The vorticity at which a superconducting ring nucleates in a non-uniform field

The linearized Ginzburg–Landau operator H = (−i∇ − A)² acts on the continuum ring 1/2 < r < 1, with ∂ψ/∂r = 0 at r = 1/2 and ∂ψ/∂r = 0 at r = 1. The field is B = 2 − 8r², in the hole too, plus a line of 0.5 flux quanta at the centre, so A_φ = 0.5/r + r − 2r³. Which angular factor e^(imφ) has the lowest level E, and what is E?

Bounds are rounded outwards (lower ones down, upper ones up). Gaps come from the printed numbers.

The enclosed flux is Φ = 0.5 + r² − 2r⁴ quanta, and sector m has the potential (m − Φ)²/r². Since −0.5 ≤ Φ ≤ 0.625, any m < −1 or m > 1 has a higher potential everywhere than the nearer of those two, and can't be lowest. Put r = 1/2 + ½x and call the radial function f(x). For f > 0 obeying the boundary conditions, a sector's lowest level lies within the range of Hf/f (Barta). When its numerator and denominator are expanded in x^j(1 − x)^(n − j), with n the larger degree, Hf/f is a weighted mean of the ratios of their coefficients. Numerical solutions suggest separating the sectors at 0.7.

m = 0: Hf = [−(64 + 128x + 64x²)f″ − (64 + 64x)f′ + (25 − 40x² − 40x³ + 6x⁴ + 32x⁵ + 24x⁶ + 8x⁷ + x⁸)f]/(16 + 32x + 16x²), with f′(1) = 0 and f′(0) = 0.
  f = 29 + 5x² − 6x³ + 2x⁴, f′ = 10x − 18x² + 8x³,
  Hf/f = (85 + 384x + 1909x² − 1438x³ − 2024x⁴ + 968x⁵ + 886x⁶ + 276x⁷ − 31x⁸ − 40x⁹ + 5x¹⁰ + 10x¹¹ + 2x¹²)/(464 + 928x + 544x² + 64x³ − 80x⁴ − 32x⁵ + 32x⁶).
The ratios are 85/464 ≈ 0.18, 1404/6496 ≈ 0.22, 11743/41376 ≈ 0.28, 57472/158624 ≈ 0.36, 176374/407776 ≈ 0.43, 356128/740640 ≈ 0.48, 487036/974656 ≈ 0.50, 457184/936416 ≈ 0.49, 295336/651984 ≈ 0.45, 131200/320896 ≈ 0.41, 40272/106016 ≈ 0.38, 8448/21120 ≈ 0.40, 992/1920 ≈ 0.52, all below 0.7.

m = −1: Hf = [−(64 + 128x + 64x²)f″ − (64 + 64x)f′ + (169 − 104x² − 104x³ − 10x⁴ + 32x⁵ + 24x⁶ + 8x⁷ + x⁸)f]/(16 + 32x + 16x²).
  f = 3 + 3x² − 2x³, f′ = 6x − 6x²,
  Hf/f = (123 − 384x + 1347x² + 502x³ − 342x⁴ − 8x⁵ + 250x⁶ + 140x⁷ + 11x⁸ − 24x⁹ − 13x¹⁰ − 2x¹¹)/(48 + 96x + 96x² + 64x³ − 16x⁴ − 32x⁵).
The ratios are 123/48 ≈ 2.56, 969/624 ≈ 1.55, 4272/3696 ≈ 1.16, 15640/13168 ≈ 1.19, 46676/31312 ≈ 1.49, 100988/52048 ≈ 1.94, 150912/61520 ≈ 2.45, 154112/51536 ≈ 2.99, 106416/29888 ≈ 3.56, 48080/11392 ≈ 4.22, 12992/2560 ≈ 5.08, 1600/256 ≈ 6.25, all above 0.7.

m = 1: Hf = [−(64 + 128x + 64x²)f″ − (64 + 64x)f′ + (9 + 24x² + 24x³ + 22x⁴ + 32x⁵ + 24x⁶ + 8x⁷ + x⁸)f]/(16 + 32x + 16x²).
  f = 28 − 2x² + x⁴, f′ = −4x + 4x³,
  Hf/f = (508 + 768x + 398x² − 1120x³ − 447x⁴ + 848x⁵ + 652x⁶ + 184x⁷ + 2x⁸ + 16x⁹ + 22x¹⁰ + 8x¹¹ + x¹²)/(448 + 896x + 416x² − 64x³ − 16x⁴ + 32x⁵ + 16x⁶).
The ratios are 508/448 ≈ 1.13, 6864/6272 ≈ 1.09, 42374/39840 ≈ 1.06, 156860/151936 ≈ 1.03, 385563/387728 ≈ 0.99, 660488/698016 ≈ 0.95, 807780/909680 ≈ 0.89, 713200/865408 ≈ 0.82, 456452/596976 ≈ 0.76, 211712/291488 ≈ 0.73, 70352/95728 ≈ 0.73, 15744/19008 ≈ 0.83, 1840/1728 ≈ 1.06, all above 0.7.

So the ground state has m = 0. Polynomials fitted to flatten Hf/f about the numerical energies, checked exactly, for it and for m = 1, which lies about 0.499 higher:
degree | E ≥ | E ≤ | m = 1 level ≥ | ≤ | E's gap/splitting | seconds
3 | 0.19 | 0.96 | 0.68 | 1.46 | 1.5 | 0.01
4 | 0.35 | 0.48 | 0.84 | 0.99 | 0.26 | 0.01
6 | 0.4089 | 0.4130 | 0.9096 | 0.9107 | 0.0082 | 0.03
8 | 0.41076 | 0.41102 | 0.910137 | 0.910210 | 5.2e-4 | 0.03
11 | 0.4108846 | 0.4108869 | 0.9101719 | 0.9101734 | 4.6e-6 | 0.04

The candidate sectors' lowest levels are about 3.434 (m = −1), 0.411 (m = 0) and 0.910 (m = 1).

The lowest sector as B is scaled, with the flux line fixed:
factor | m | lower | upper
0.3 | 0 | 0.4032 | 0.4033
0.55 | 0 | 0.3828 | 0.3829
0.85 | 0 | 0.3922 | 0.3923
1 | 0 | 0.4108 | 0.4109
1.1 | 0 | 0.4284 | 0.4285
So E is lower at factor 0.55 than at 0.3, although the field is stronger.